How small can the berkelium atom be?

The berkelium atom has 97 electrons and a fixed nucleus, with H = Σᵢ(−½∇ᵢ² − 97/rᵢ) + W (continuum, nonrelativistic, atomic units), where W sums 1/rᵢⱼ over 4656 pairs. What do bounds on energies prove about ⟨Σrᵢ⟩, ⟨Σrᵢ²⟩ and ⟨Σ1/rᵢ²⟩ in an exact ground state, of energy E?

Bounds are rounded outwards (lower ones down, upper ones up), as are the two percentages that pin ⟨Σ1/rᵢ²⟩. The gap and percentages come from the printed numbers.

The Hartree–Fock determinant [Rn] 5f¹⁰ 7s ⁶I gives E ≤ −29100. So for an observable A and any number t, a lower bound L on H + tA gives, in the ground state, t⟨A⟩ ≥ L − E ≥ L + 29100. Smearing the 97 electrons to Gaussians of width s lowers their repulsion, and their difference from a screening charge (charges q shaped like exp(−r²/a²)) has a positive Coulomb energy. Dropping that square gives Onsager's inequality W ≥ Σᵢu(rᵢ) − D, with u(r) = maxₛ[Σq erf(r/√(a² + s²))/r − 1/(√(2π)s)] and D = ΣΣqq′/√(π(a² + a′²)). That leaves independent electrons, whose lowest levels we add up. At t = 0, (q, a) = (3.9, 0.022), (15.6, 0.082), (38.6, 0.25), (37, 0.84) gives D ≤ 11359.83 (the unrounded sum of self-energies near 276, 1184, 2378, 650 and cross terms near 809, 677, 194, 2582, 772, 1839). At a few radii, with one term for each Gaussian and the smeared electron's self-energy last, adding the terms as rounded:

r | best s | u(r) | screened charge 97 − ru
0.01 | 0.011 | 170 + 212 + 174 + 50 − 36 = 570 | 91.3
0.03 | 0.016 | 115 + 202 + 173 + 50 − 25 = 515 | 81.6
0.1 | 0.035 | 39.0 + 138.4 + 163.9 + 49.4 − 11.4 = 379.3 | 59.1
0.3 | 0.082 | 13.0 + 52.0 + 114.9 + 47.5 − 4.9 = 222.5 | 30.3
1 | 0.28 | 3.90 + 15.60 + 38.59 + 32.92 − 1.42 = 89.59 | 7.4
3 | 1.2 | 1.30 + 5.20 + 12.86 + 12.29 − 0.33 = 31.32 | 3.0
10 | 4.2 | 0.390 + 1.559 + 3.857 + 3.696 − 0.095 = 9.407 | 2.9

Lower bounds on the filled levels of −½∇² − 97/r + u are 1s² −4151.06, 2s² −732.20, 2p⁶ −711.54, 3s² −188.93, 3p⁶ −178.24, 3d¹⁰ −157.81, 4s² −49.26, 4p⁶ −44.15, 4d¹⁰ −34.47, 4f¹⁴ −20.92, 5s² −10.80, 5p⁶ −8.70, 5d¹⁰ −4.96, 6s² −1.61, 6p⁶ −1.13, 5f¹¹ −0.61, so E ≥ −18202.27 − 11359.83 ≥ −29563. That gap, 463 or 1.6% of the upper bound's size, gets divided by t, so t can't be small, while a large t distorts the atom.

The virial theorem puts the kinetic energy at T ≤ 29563. Hardy's inequality gives ⟨Σ1/rᵢ²⟩ ≤ 8T ≤ 236504. Filling oscillator shells, 2 × 1.5 + 6 × 2.5 + 12 × 3.5 + 20 × 4.5 + 30 × 5.5 + 27 × 6.5 = 490.5, gives ⟨Σrᵢ²⟩ ≥ 490.5²/2T ≥ 4. Filling hydrogenic ones gives ⟨Σ1/rᵢ⟩ ≤ 2√((2/2 + 8/8 + 18/18 + 32/32 + 37/50)T) ≤ 749, so ⟨Σrᵢ⟩ ≥ 97²/749 ≥ 12.5. Adding tA to the one-electron potential, and refitting the screening, gives, around the best t:

A | t | L | ⟨A⟩
Σ1/rᵢ² | −0.02 | −30665 | ≤ 78250
Σ1/rᵢ² | −0.05 | −32815 | ≤ 74300
Σ1/rᵢ² | −0.1 | −39845 | ≤ 107450
Σ1/rᵢ² | 0.03 | −28215 | ≥ 29500
Σ1/rᵢ² | 0.07 | −26793 | ≥ 32957
Σ1/rᵢ² | 0.15 | −24691 | ≥ 29393
Σrᵢ | 50 | −27569 | ≥ 30.6
Σrᵢ | 100 | −25905 | ≥ 31.9
Σrᵢ | 200 | −22921 | ≥ 30.8
Σrᵢ² | 50 | −28395 | ≥ 14
Σrᵢ² | 100 | −27602 | ≥ 14
Σrᵢ² | 200 | −26308 | ≥ 13

With the term 100r², (q, a) = (2.3, 0.017), (8.8, 0.055), (25.4, 0.15), (60.6, 0.41) gives D ≤ 14203.33 and, per electron, the lower bounds 1s² −4105.79, 2s² −686.75, 2p⁶ −666.16, 3s² −145.10, 3p⁶ −134.35, 3d¹⁰ −113.53, 4s² −5.68, 4p⁶ −0.58, 4d¹⁰ 9.10, 4f¹⁴ 22.50, 5s² 45.38, 5p⁶ 47.93, 5d¹⁰ 52.56, 5f¹⁴ 58.12, 5g⁵ 61.27, so H + tA ≥ −13398.51 − 14203.33 ≥ −27602. Hence ⟨Σrᵢ²⟩ ≥ (−27602 + 29100)/100 ≥ 14. Compared with t = 0, this filling has 3 more in 5f and 5 more in 5g, with 2 fewer in 6s and 6 fewer in 6p.

With the term 100r, (q, a) = (2.5, 0.018), (9.6, 0.057), (27.6, 0.16), (57.3, 0.42) gives D ≤ 14317.86 and, per electron, the lower bounds 1s² −4097.92, 2s² −676.34, 2p⁶ −656.11, 3s² −129.89, 3p⁶ −119.57, 3d¹⁰ −99.87, 4s² 15.45, 4p⁶ 20.43, 4d¹⁰ 29.80, 4f¹⁴ 42.58, 5s² 67.12, 5p⁶ 69.58, 5d¹⁰ 74.06, 5f¹⁴ 79.59, 5g⁵ 84.08, so H + tA ≥ −11586.50 − 14317.86 ≥ −25905. Hence ⟨Σrᵢ⟩ ≥ (−25905 + 29100)/100 ≥ 31.9.

The term −0.05/r² lowers the effective l of s states to √(¼ − 0.1) − ½ = −0.11. Then (q, a) = (3.6, 0.019), (14.9, 0.076), (38.9, 0.24), (37.7, 0.83) gives D ≤ 11523.14 and, per electron, the lower bounds 1s² −5397.27, 2s² −858.29, 2p⁶ −742.00, 3s² −217.21, 3p⁶ −184.59, 3d¹⁰ −160.32, 4s² −56.96, 4p⁶ −45.80, 4d¹⁰ −35.03, 4f¹⁴ −21.02, 5s² −12.96, 5p⁶ −9.16, 5d¹⁰ −5.10, 6s² −1.93, 6p⁶ −1.18, 5f¹¹ −0.63, so H + tA ≥ −21291.33 − 11523.14 ≥ −32815. Hence ⟨Σ1/rᵢ²⟩ ≤ (−32815 + 29100)/(−0.05) ≤ 74300.

For comparison, per electron in the determinant's (not canonical) orbitals:

subshell | ⟨1/r²⟩ | ⟨r⟩ | ⟨r²⟩
1s | 18637 | 0.0156 | 0.000326
2s | 2123 | 0.0650 | 0.00495
2p | 710 | 0.0548 | 0.00363
3s | 503 | 0.161 | 0.0296
3p | 169 | 0.153 | 0.0269
3d | 99.1 | 0.132 | 0.0202
4s | 140 | 0.340 | 0.130
4p | 46.8 | 0.339 | 0.130
4d | 26.5 | 0.333 | 0.127
4f | 16.6 | 0.316 | 0.116
5s | 37.1 | 0.694 | 0.538
5p | 12.1 | 0.722 | 0.583
5d | 6.05 | 0.798 | 0.722
5f | 2.32 | 1.14 | 1.59
6s | 5.90 | 1.65 | 3.06
6p | 1.68 | 1.89 | 4.03
7s | 0.288 | 5.89 | 39.4
sum over all 97 | 50102 | 59.1 | 102

So ⟨Σ1/rᵢ²⟩, of which 1s supplies 74%, is pinned between 65% and 149% of the determinant's value. The bound on ⟨Σrᵢ⟩ reaches 54% (from T alone, 21%), and that on ⟨Σrᵢ²⟩, of which 7s supplies 39%, reaches 14% (from T alone, 3.9%). Neither gets an upper bound, since for t < 0 the energy is unbounded below.